Cutting a 10-site piece of the triangular lattice into fragments: lower bounds in the Hubbard model

The sites, with one orbital each, lie on a triangular grid:

 1   2       3   4
   5   6   7   8   9
        10

The 15 nearest-neighbour bonds are 1–2, 3–4, 5–6–7–8–9, 1–5, 2–5, 2–6, 3–7, 3–8, 4–8, 4–9, 6–10 and 7–10. The Hamiltonian is H = −t Σ hᵢⱼ + U Σ nᵢ↑nᵢ↓, where hᵢⱼ = Σσ (c†ᵢσ cⱼσ + h.c.) hops along a bond. Here t = 1 and U = 4, so energies are in units of t.

We bound E₀, the lowest energy of this finite lattice model with nine electrons, using interacting pieces of at most five sites.

Bounds are rounded outwards (lower ones down, upper ones up), unless marked “about”. Gaps and percentages come from the printed numbers.

From above, the best determinant found gives −7.254 and a Lanczos vector of spin 1/2 over 52,920 determinants gives E₀ ≤ −8.507, with a hopping energy of −11.9. For a lower bound, put xᵢ = nᵢ − 1 and qᵢ = xᵢ²/2. Since Σxᵢ = −1, the on-site terms equal 4Σqᵢ − 2, and any multiple μ(Σxᵢ + 1) can be subtracted. If H is cut into pieces, E₀ is at least the sum of their lowest eigenvalues, each taken over all electron numbers N and spins S (Anderson's bound).

Start with the triangles. Each term is shared equally among those of the six pieces that contain it. Here μ = 0, which leaves a constant of −2.

piece | how many | N, S | energy ≥
−(h₁₂ + h₁₅) − (1/2)h₂₅ + 4q₁ + 2(q₂ + q₅) | 1 | 3, 1/2 | −1.534
−(1/2)h₂₅ − (h₂₆ + h₅₆) + 2(q₂ + q₅ + q₆) | 1 | 2, 0 | −1.844
−h₃₄ − (1/2)(h₃₈ + h₄₈) + 2(q₃ + q₄) + (4/3)q₈ | 1 | 3, 1/2 | −1.465
−(h₃₇ + h₇₈) − (1/2)h₃₈ + 2(q₃ + q₇) + (4/3)q₈ | 1 | 2, 0 | −2.012
−(1/2)h₄₈ − (h₄₉ + h₈₉) + 2q₄ + (4/3)q₈ + 4q₉ | 1 | 2, 0 | −1.632
−(h₆₇ + h₆,₁₀ + h₇,₁₀) + 2(q₆ + q₇) + 4q₁₀ | 1 | 2, 0 | −2.042

So E₀ ≥ −2 − 1.534 − 1.844 − 1.465 − 2.012 − 1.632 − 2.042 = −12.529. The pieces' ground states disagree: ⟨h₂₅⟩ is 0.06 in {1, 2, 5} but 1.19 in {2, 5, 6} (the symmetry-averaged trial state has 1.35), and ⟨q₈⟩ is 0.048 in {3, 4, 8} but 0.277 in {4, 8, 9} (the trial state has 0.178). Moving a little of a term to the piece where it contributes the higher energy raises the sum.

The next table tunes the shares, then adds a free-electron piece that spans the whole graph (its minimum is −Σ|one-electron levels|), and then lets overlapping pieces trade terms Sᵢ·Sⱼ, xᵢxⱼ and longer hops that cancel in the sum. Each entry has its own tuned μ. A piece that lies inside a larger one is dropped.

pieces | how many | sites in each | equal | tuned | free piece | trades | gap/hopping energy | seconds
bonds | 15 | 2 | −21.095 | −20.908 | −12.776 | −12.776 | 36% | 1.3
stars (a site and its neighbours) | 4 | 4–5 | −10.132 | −9.065 | −9.065 | −8.986 | 4.0% | 2.9
connected triples | 21 | 3 | −15.372 | −11.912 | −10.913 | −10.727 | 19% | 3.8
triangles | 6 | 3 | −12.469 | −12.181 | −10.932 | −10.928 | 20% | 0.7
connected sets of four | 28 | 4 | −14.592 | −9.556 | −9.555 | −9.387 | 7.4% | 13
fused triangles (joined in pairs where they share a bond) | 4 | 3–4 | −10.266 | −9.803 | −9.700 | −9.526 | 8.6% | 0.8

For the stars, the three steps remove 66%, 0% and 5% of the equal shares' gap. Without the free piece, the tuned bonds do worse than simply dropping U, which gives about −14.32.

Here is a whole certificate on the stars, with the shares from the column “tuned” rounded. Here μ = 0.05, which leaves a constant of −2.05. A piece's slack is its mean in the trial state less its bound.

piece | copies | N, S | energy ≥ | slack
−(h₁₂ + h₁₅ + h₂₅) − 0.69(h₂₆ + h₅₆) + 4q₁ + 3.77(q₂ + q₅) + 0.77q₆ − 0.05x₁ − 0.08(x₂ + x₅) | 1 | 4, 0 | −1.941 | 0.164
−0.31(h₂₆ + h₅₆) − 0.47h₆₇ − 0.69h₆,₁₀ − 0.27h₇,₁₀ + 0.23(q₂ + q₅) + 2.67q₆ + 0.29q₇ + 1.97q₁₀ + 0.03(x₂ + x₅) + 0.19x₆ − 0.17x₇ | 1 | 4, 0 | −1.101 | 0.133
−(h₃₄ + h₄₈ + h₄₉ + h₈₉) − 0.58h₃₇ − 0.99h₃₈ − 0.64h₇₈ + 3.48q₃ + 4(q₄ + q₉) + 1.21q₇ + 3.78q₈ − 0.1x₃ − 0.05(x₄ + x₇ + x₉) − 0.07x₈ | 1 | 4, 0 | −2.679 | 0.127
−0.42h₃₇ − 0.01h₃₈ − 0.53h₆₇ − 0.31h₆,₁₀ − 0.36h₇₈ − 0.73h₇,₁₀ + 0.52q₃ + 0.56q₆ + 2.5q₇ + 0.22q₈ + 2.03q₁₀ + 0.05x₃ − 0.24x₆ + 0.17x₇ + 0.02x₈ − 0.05x₁₀ | 1 | 5, 1/2 | −1.304 | 0.144

So E₀ ≥ −2.05 − 1.941 − 1.101 − 2.679 − 1.304 = −9.075. The slacks add up to 0.568, which is this certificate's gap, and 29% of that lies in the piece on {1, 2, 5, 6}. The best entry in the table of all the cuts gives −8.986 ≤ E₀ ≤ −8.507.